How much frustration a ferromagnet on a planar tiling (3⁶; 3².5²; 5³; 5⁴) survives, J = (−1, −1, J₃, −1)

Spins 1/2 sit on an infinite planar tiling with the polygons (3⁶; 3².5²; 5³; 5⁴) around its vertices. Its 2D cell has twelve sites (A, B1 to B3, C1 to C6, D1, D2), and C3(−1,1) is C3 shifted by (−1,1) cells. Each cell's 24 bonds form four symmetry classes:
class 1, J₁ = −1: B1–C1, B1–C3(−1,1), B2–C5, B2–C6(0,1), B3–C2(−1,0), B3–C4 (making three-site paths)
class 2, J₂ = −1: B1–D1, B1–D2, B2–D1(1,0), B2–D2, B3–D1, B3–D2(0,−1) (making a connected net)
class 3, J₃ > 0: C1–C4, C1–C5, C2–C3, C2–C5, C3–C6, C4–C6 (making hexagons)
class 4, J₄ = −1: A–C1, A–C2, A–C3, A–C4, A–C5, A–C6 (making six-arm stars)
H = Σ J Sᵢ·Sⱼ counts each bond once, with ħ = 1. Bound J₃*, the largest J₃ at which the fully polarized state is a ground state.

Bounds are rounded outwards (lower ones down, upper ones up), and a tiny safety margin can shift even round values. Gaps come from the printed bounds.

Let p₁, p₂, p₃, p₄ average the singlet projector Π = 1/4 − S·S by class. A cell's energy exceeds the polarized state's by 6p₁ + 6p₂ − 6J₃p₃ + 6p₄. Three spins obey aΠ₁₂ + bΠ₂₃ ≥ Π₁₃/(1/a + 1/b) for a, b > 0, like conductances in series. The path C1–A–C4 spans a class-3 bond. Sharing each ferromagnetic coupling among that path's symmetry copies gives 1/2 to each of its two class-4 bonds. So J₃* ≥ 1/(2 × 2) = 1/4.

To test a magnon, tilt the spins by small angles proportional to u = 0, 3, −3, 0, 6, 4, −6, −4, −6, 6, 0, 0 on A, B1, B2, B3, C1, C2, C3, C4, C5, C6, D1, D2, changing sign with each step along the second axis. A bond's Π is then proportional to (Δu)², and by class Σ(Δu)² is 4 × 3² + 2 × 4² = 68, 4 × 3² = 36, 4 × 10² + 2 × 12² = 688 and 2 × 4² + 4 × 6² = 176. So J₃* ≤ (68 + 36 + 176)/688 = 35/86 < 0.407.

This optimized state lies below the polarized one for J₃ over its entry, by interval arithmetic.
state | J₃* ≤
one magnon, with Bloch phases (120°, −120°) per cell | 0.393
A search for compact bound states of two, three or four magnons found none that beats one magnon.

Spread the coefficients of 6p₁ + 6p₂ − 6J₃p₃ + 6p₄ over a cluster to make an operator W, perhaps with added terms whose weights cancel over equivalent places. If W ≥ 0, then summing its symmetry copies shows that no state lies below the polarized one, so J₃* ≥ J₃. Here are two of 34 clusters tried with tuned weights, each the best trade-off of bound and simplicity in its size range:
I, a triangle with two of its six neighbours and three further sites: A, C1, C5, B1, B2, D2, C6(0,1), C3(−1,1)
II, a class-2 bond with four of its five neighbours and four further sites: B1, D1, C1, C3(−1,1), B3, B2(−1,0), C4, C6(−1,1), A, A(−1,1)
The table has the best J₃ at which a search by Newton's method certified each, to 0.001, with the number of free weights in brackets.
cluster | sites | equal weights | tuned weights | added pair terms | added four-site terms | gap relative to 0.393 | seconds
I | 8 | 0.333 | 0.374 (1) | 0.374 (2) | 0.374 (3) | 4.8% | 0.6
II | 10 | 0.367 | 0.374 (3) | 0.392 (8) | 0.392 (56) | 0.25% | 0.6

At J₃ = 0.37, number the sites of I from 1 to 8 and share out these weights evenly:
Π, class 1, total 6: 5.9 over 2–4, 3–5; 0.1 over 4–8, 5–7
Π, class 2, total 6: 6 over 4–6, 5–6
Π, class 3, total −2.22: −2.22 over 2–3
Π, class 4, total 6: 6 over 1–2, 1–3
Interval Cholesky factorization proves W ≥ 0.013 outside the polarized multiplet, where it vanishes, so J₃* ≥ 0.37. The table's 0.374 comes from a separate certificate at that J₃, with the weights tuned to seven decimals.

The best lower bound is the table's entry for II with added pair terms, whose certificate isn't printed. So 0.392 ≤ J₃* ≤ 0.393. The two sides are only 0.001 apart.